Building the Kantorovich potential of four electrons on 8 sites of a square lattice

A finite lattice model has four electrons, at most one per site. The sites are A (0,0), B (0,1), C (1,1), D (0,2), E (1,2), F (2,2), G (3,2), H (3,3):

  A
  B C
  D E F G
        H

The gate-screened pair energy 200(1/r − 1/√(r² + 36)) is rounded to w = 167, 109, 68, 58, 41, 37, 34, 27, 20 at squared distances r² = 1, 2, 4, 5, 8, 9, 10, 13, 18. The mean occupations are ρ = A 0.6, B 0.6, C 0.8, D 0.4, E 0.6, F 0.4, G 0.4, H 0.2. A plan is a mixture of configurations (lists of occupied sites) with these means, and V is the least mean repulsion of any plan. No quantum state with these occupations has less.

The pair energies are
    B   C   D   E   F   G   H
A 167 109  68  58  41  27  20
B     167 167 109  58  34  27
C         109 167 109  58  41
D             167  68  37  34
E                 167  68  58
F                     167 109
G                         167

Given any potential u on the sites, call a configuration's repulsion minus its sum of u its net energy. If c is the lowest of the 70 net energies, averaging gives V ≥ c + Σ u_i ρ_i. Start from u = 0. The lowest configuration is ADFH, so V ≥ c = 68 + 41 + 20 + 68 + 34 + 109 = 340.

If every lowest configuration has at most k electrons in a set S, but ρ(S) > k, raising u on S by δ gains δ(ρ(S) − k), until a fuller configuration ties. Each step scans many sets for an S with a large gain. It lists the configurations that are lowest, then one that ties with them soonest and its present net energy.
1. S = BCEF has ρ = 2.4 but gets 1 from ADFH. ABFH has 2 there, at 422, so δ = 82. Now u = (0, 82, 82, 0, 82, 82, 0, 0), c = 258, V ≥ 454.8.
2. S = CDEG has ρ = 2.2 but gets at most 1 from ABFH, ADFH. ACEH has 2 there, at 453 − 82 − 82 = 289, so δ = 31. Now u = (0, 82, 113, 31, 113, 82, 31, 0), c = 227, V ≥ 492.
3. S = ABCDEF has ρ = 3.4 but gets 3 from ACEH, ADFH. ACDF has 4 there, at 504 − 113 − 31 − 82 = 278, so δ = 51. Now u = (51, 133, 164, 82, 164, 133, 31, 0), c = 74, V ≥ 512.4.
4. S = BCDE has ρ = 2.4 but gets at most 2 from ACDF, ACEH, ADFH. BCEH has 3 there, at 569 − 133 − 164 − 164 = 108, so δ = 34. Now u = (51, 167, 198, 116, 198, 133, 31, 0), c = 6, V ≥ 526.
5. S = AB has ρ = 1.2 but gets 1 from ACDF, ACEH, BCEH. ABEG has 2 there, at 463 − 51 − 167 − 198 − 31 = 16, so δ = 10. Now u = (61, 177, 198, 116, 198, 133, 31, 0), c = −4, V ≥ 528.
6. S = CG has ρ = 1.2 but gets 1 from ABEG, ACDF, ACEH, BCEH. ACEG has 2 there, at 487 − 61 − 198 − 198 − 31 = −1, so δ = 3. Now u = (61, 177, 201, 116, 198, 133, 34, 0), c = −7, V ≥ 528.6.

The lowest configurations can now be mixed into ρ, and such a plan attains the bound:
probability | configuration | repulsion | sum of u
0.4 | ACDF | 109 + 68 + 41 + 109 + 109 + 68 = 504 | 511
0.2 | ABEG | 167 + 58 + 27 + 109 + 34 + 68 = 463 | 470
0.2 | BCEG | 167 + 109 + 34 + 167 + 58 + 68 = 603 | 610
0.2 | BCEH | 167 + 109 + 27 + 167 + 41 + 58 = 569 | 576
Hence V = 0.4·504 + 0.2·463 + 0.2·603 + 0.2·569 = 528.6, which is 171.36 below the mean field, Σ_{i<j} w_ij ρ_i ρ_j = 699.96. Relative to that 171.36, the gap was 110% initially, 43% after step 1, 9.5% after step 3 and 0.35% after step 5.

An error in the potential leaves the bound valid, at this price:
change | a lowest configuration | change in c | change in Σ u_i ρ_i | loss
u_C + 5 | ACDF | −5 | 4 | 1
u_C − 5 | ABEG | 0 | −4 | 4
u_B + 5 | ABEG | −5 | 3 | 2
u_B − 5 | ACDF | 0 | −3 | 3
u_D + 5 | ACDF | −5 | 2 | 3
u_D − 5 | ABEG | 0 | −2 | 2
u_G + 5 | ABEG | −5 | 2 | 3
u_G − 5 | ACDF | 0 | −2 | 2